Five strictly correlated electrons in a row of three model atoms

On a continuous line, the density ρ is a sum of normalized peaks, with weights 1 for exp(−2|x|), 1 for exp(−|x − 5|) and 3 for exp(−|x − 7|). Pairs at distance d repel with w = exp(−d/5)/d. V is the least mean repulsion of any plan, a joint distribution of the five positions with density ρ.

Bounds on the repulsion are rounded outwards (lower ones down, upper ones up), but the terms of a sum to the nearest. Gaps come from the printed numbers.

Let N(x) be the mean number to the left of x. For falling, convex w, Seidl's plan is optimal (Colombo, De Pascale and Di Marino): draw t uniformly from (0, 1), and put the electrons where N(x) = t, t + 1, t + 2, t + 3 and t + 4. It keeps the count in every interval as steady as whole numbers allow. Here the electrons' territories meet at x = 1.55, 5.45, 6.68 and 7.45.

To bound its energy, cut t into K equal slices. Since w is convex, a pair's mean repulsion in a slice is at least w at its mean distance (Jensen), and at most the chord of w there, drawn across all distances that the positions' ranges allow (w at the least, if they are unbounded). For K = 5, with the chords from unrounded positions:
t | ranges of the positions | mean positions | repulsion ≥ | ≤
0 to 0.2 | −∞ to −0.47, 1.55 to 3.74, 5.45 to 5.76, 6.68 to 6.84, 7.45 to 7.67 | −0.97, 2.91, 5.61, 6.76, 7.56 | 0.119 + 0.041 + 0.028 + 0.021 + 0.216 + 0.120 + 0.085 + 0.691 + 0.347 + 1.065 ≥ 2.73 | 3.21
0.2 to 0.4 | −0.47 to −0.12, 3.74 to 4.44, 5.76 to 6.04, 6.84 to 6.98, 7.67 to 7.96 | −0.271, 4.130, 5.904, 6.911, 7.810 | 0.0942 + 0.0471 + 0.0331 + 0.0246 + 0.3953 + 0.2062 + 0.1302 + 0.8119 + 0.3584 + 0.9293 ≥ 3.03 | 3.22
0.4 to 0.6 | −0.12 to 0.11, 4.44 to 4.84, 6.04 to 6.29, 6.98 to 7.11, 7.96 to 8.37 | −0.01, 4.65, 6.17, 7.04, 8.15 | 0.084 + 0.047 + 0.035 + 0.024 + 0.485 + 0.259 + 0.142 + 0.966 + 0.340 + 0.722 ≥ 3.10 | 3.28
0.6 to 0.8 | 0.11 to 0.44, 4.84 to 5.14, 6.29 to 6.50, 7.11 to 7.27, 8.37 to 9.06 | 0.254, 4.994, 6.399, 7.188, 8.673 | 0.082 + 0.048 + 0.036 + 0.022 + 0.537 + 0.294 + 0.130 + 1.082 + 0.279 + 0.500 ≥ 3.01 | 3.20
0.8 to 1 | 0.44 to 1.55, 5.14 to 5.45, 6.50 to 6.68, 7.27 to 7.45, 9.06 to ∞ | 0.827, 5.295, 6.595, 7.356, 10.059 | 0.092 + 0.055 + 0.042 + 0.017 + 0.593 + 0.321 + 0.081 + 1.129 + 0.144 + 0.215 ≥ 2.68 | 3.24

Averaging over the slices, with the last upper bound standing for V in gap/V:
K | V ≥ | V ≤ | gap/V | time
1 | 2.65 | no bound | – | 0.01 s
2 | 2.83 | 4.87 | 69% | 0.02 s
5 | 2.910 | 3.230 | 11% | 0.03 s
20 | 2.9338 | 2.9585 | 0.84% | 0.1 s
100 | 2.93581 | 2.93749 | 0.057% | 0.6 s
500 | 2.935979 | 2.936131 | 0.0052% | 3 s

The dual certificate is the Kantorovich potential u, whose slope at x is the leftward force from the other electrons when one is at x. With u(−∞) = 0, uncertified and from unrounded positions:
x | ρ | N(x) | the others | u′ | u
−1 | 0.14 | 0.069 | 2.7, 5.6, 6.7, 7.5 | 0.09 | 0.29
0 | 1.0 | 0.505 | 4.7, 6.2, 7.0, 8.2 | 0.07 | 0.37
1 | 0.15 | 0.945 | 5.4, 6.6, 7.4, 10.4 | 0.08 | 0.45
2 | 0.053 | 1.026 | −1.5, 5.5, 6.7, 7.5 | 0.06 | 0.52
3 | 0.098 | 1.094 | −0.8, 5.6, 6.8, 7.5 | 0.17 | 0.63
4 | 0.26 | 1.258 | −0.3, 5.8, 6.9, 7.7 | 0.40 | 0.91
5 | 0.70 | 1.703 | 0.3, 6.4, 7.2, 8.7 | 0.71 | 1.47
6 | 0.74 | 2.368 | −0.2, 4.4, 7.0, 7.9 | 0.96 | 2.29
7 | 1.6 | 3.432 | −0.1, 4.5, 6.1, 8.0 | −0.39 | 3.22
8 | 0.58 | 4.423 | −0.1, 4.5, 6.1, 7.0 | −1.30 | 1.69
9 | 0.21 | 4.788 | 0.4, 5.1, 6.5, 7.3 | −0.52 | 0.85
10 | 0.078 | 4.922 | 0.9, 5.3, 6.6, 7.4 | −0.25 | 0.49
11 | 0.029 | 4.971 | 1.2, 5.4, 6.7, 7.4 | −0.13 | 0.31
12 | 0.011 | 4.989 | 1.4, 5.4, 6.7, 7.4 | −0.08 | 0.21

Moving the peaks, with their shapes fixed (K = 200):
centres | V ≥ | V ≤
0, 2.5, 3.5 | 4.19241 | 4.19329
0, 3.75, 5.25 | 3.41561 | 3.41631
0, 7.5, 10.5 | 2.36347 | 2.36397
0, 10, 14 | 2.05724 | 2.05776